Two-sided bounds on the π ionization energies of NHCHCHCHCHCHCHO

C₆H₇NO is the planar all-trans zigzag NH–CH–CH–CH–CH–CH–CH–O, numbered 1 to 8 in that order. Its chain bonds lie in the yz plane at ±30° to +y, with the even atoms towards +z, and all its angles are 120°, with the zigzag continued by the H on N1. It has N1–C2 = 1.28, C2–C3 = 1.46, C3–C4 = 1.36, C4–C5 = 1.45, C5–C6 = 1.36, C6–C7 = 1.47, C7–O8 = 1.22, N–H = 1.01 and C–H = 1.09 Å. Ĥ is the Coulomb Hamiltonian of 8 π electrons (50 more are frozen) in 8 orbitals: π₁² π₂² π₃² π₄² of Hartree–Fock (RHF) in cc-pVDZ, and the 4 virtual π combinations closest to the STO-3G space. Its rounded integrals define a finite-basis problem, not the continuum one. Energies are in eV, with totals counted from E(RHF) = −360.562 Eh. The Fock levels are π₁ −14.60 (43% on O8), π₂ −13.54 (28% on C2), π₃ −11.82 (25% on C5), π₄ −8.94, π₅ 3.16 (19% on C3), π₆ 6.24 (22% on C7), π₇ 9.02 (22% each on C2 and C7) and π₈ 10.75 (21% each on C4 and C5). Percentages are uncertified weights of orbitals on atoms and, below, of vectors in excitations i → a of the RHF determinant (only the largest are listed).

ψ is the lowest of 1764 ¹A′ states (in Cs). Bound the vertical ionization energies I₁ ≤ I₂ ≤ …, counted within each symmetry, to ²A″ states of C₆H₇NO⁺ in the same orbitals, with trial spaces of up to n + 1 holes and n particles (1h, 2h1p, …) and sharp floors under higher levels. Bounds are rounded outwards. Widths are taken from the printed bounds; other table entries, intermediate steps and diagnostics use unrounded values.

As exceptions, the intervals for I + ε and comparisons between bounds come from the printed numbers. In the tables, the Ritz value θ₁ is an upper bound, and so is rounded up.

A converged Temple bound fixes ψ's energy at −2.9577. Counted from there, Ritz values θ_j are upper bounds on I_j. Let W be the Gram matrix of their residuals, with W₁₁ = σ₁². Let β_m be level m + 1, rounded down after an untimed diagonalization and proved by a Cholesky factorization, so that I_(m+1) ≥ β_m. If θ_m < β_m, the eigenvalues of the m×m matrix θ_j δ_jk − W_jk/√((β_m − θ_j)(β_m − θ_k)) are lower bounds on I₁ to I_m (Lehmann; Temple for m = 1).

²A″ has 2352 states, beginning with 85% π₄ hole, 71% π₃ hole, 63% π₂ hole and 57% π₁ hole, and β₁ = 11.34, β₂ = 12.66 and β₃ = 13.31. The bare π₄ hole has θ = 8.942 + 2.958, and 19% of its variance is from 2h1p terms; its largest part is 6.0% π₃ π₄ → π₅. At 4h3p, θ₁ = 9.100, θ₂ = 11.450, W₁₁ = 4.634, W₂₂ = 4.395 and |W₁₂| = 0.1162. Temple gives I₁ ≥ 9.100 − 4.634/(11.34 − 9.100) ≈ 7.03. For m = 2 the diagonal is 9.100 − 4.634/3.560 = 7.80 and 11.450 − 4.395/1.210 = 7.82, and the coupling 0.1162/√(3.560×1.210) = 0.0560, so I₁ ≥ 7.75 and I₂ ≥ 7.86.
space | size | ms | θ₁ | σ₁ | I₁ ≥ (m = 1) | I₁ ≥ (m = 2) | I₁ ≥ (m = 3) | I₂ without β₁ | I₃ without β₂
1h | 4 | 28 | 11.91 | 7.50 | – | – | – | ≤ 14.79 | ≤ 16.50
2h1p | 68 | 28 | 11.10 | 6.81 | −176 | – | – | ≤ 13.42 | ≤ 14.78
3h2p | 412 | 45 | 9.22 | 2.87 | 5.34 | −0.09 | −64.48 | [6.83, 11.72] | [7.21, 13.15]
4h3p | 1176 | 450 | 9.10 | 2.15 | 7.03 | 7.75 | 4.37 | [8.03, 11.45] | [9.11, 12.79]
5h4p | 1940 | 2500 | 8.996 | 0.530 | 8.876 | 8.919 | 8.930 | [11.09, 11.36] | [11.69, 12.69]
6h5p | 2284 | 5000 | 8.993 | 0.311 | 8.951 | 8.966 | 8.970 | [11.297, 11.344] | [12.52, 12.68]
At 6h5p, m = 3 is 1.8 times as tight as Temple. At 3h2p, m = 3 is 19 times looser than Temple.

The best bounds, including those from β, compare with Koopmans' theorem (ε is the Fock level, as rounded) as follows, for the distinct tabulated levels enclosed to within 2 eV:
state | largest part | I | width/I | Koopmans' −ε | I + ε
1 ²A″ | 85% π₄ hole | [8.970, 8.993] | 0.26% | 8.94 | [0.030, 0.053]
2 ²A″ | 71% π₃ hole | [11.34, 11.344] | 0.035% | 11.82 | [−0.480, −0.476]
3 ²A″ | 63% π₂ hole | [12.66, 12.68] | 0.16% | 13.54 | [−0.88, −0.86]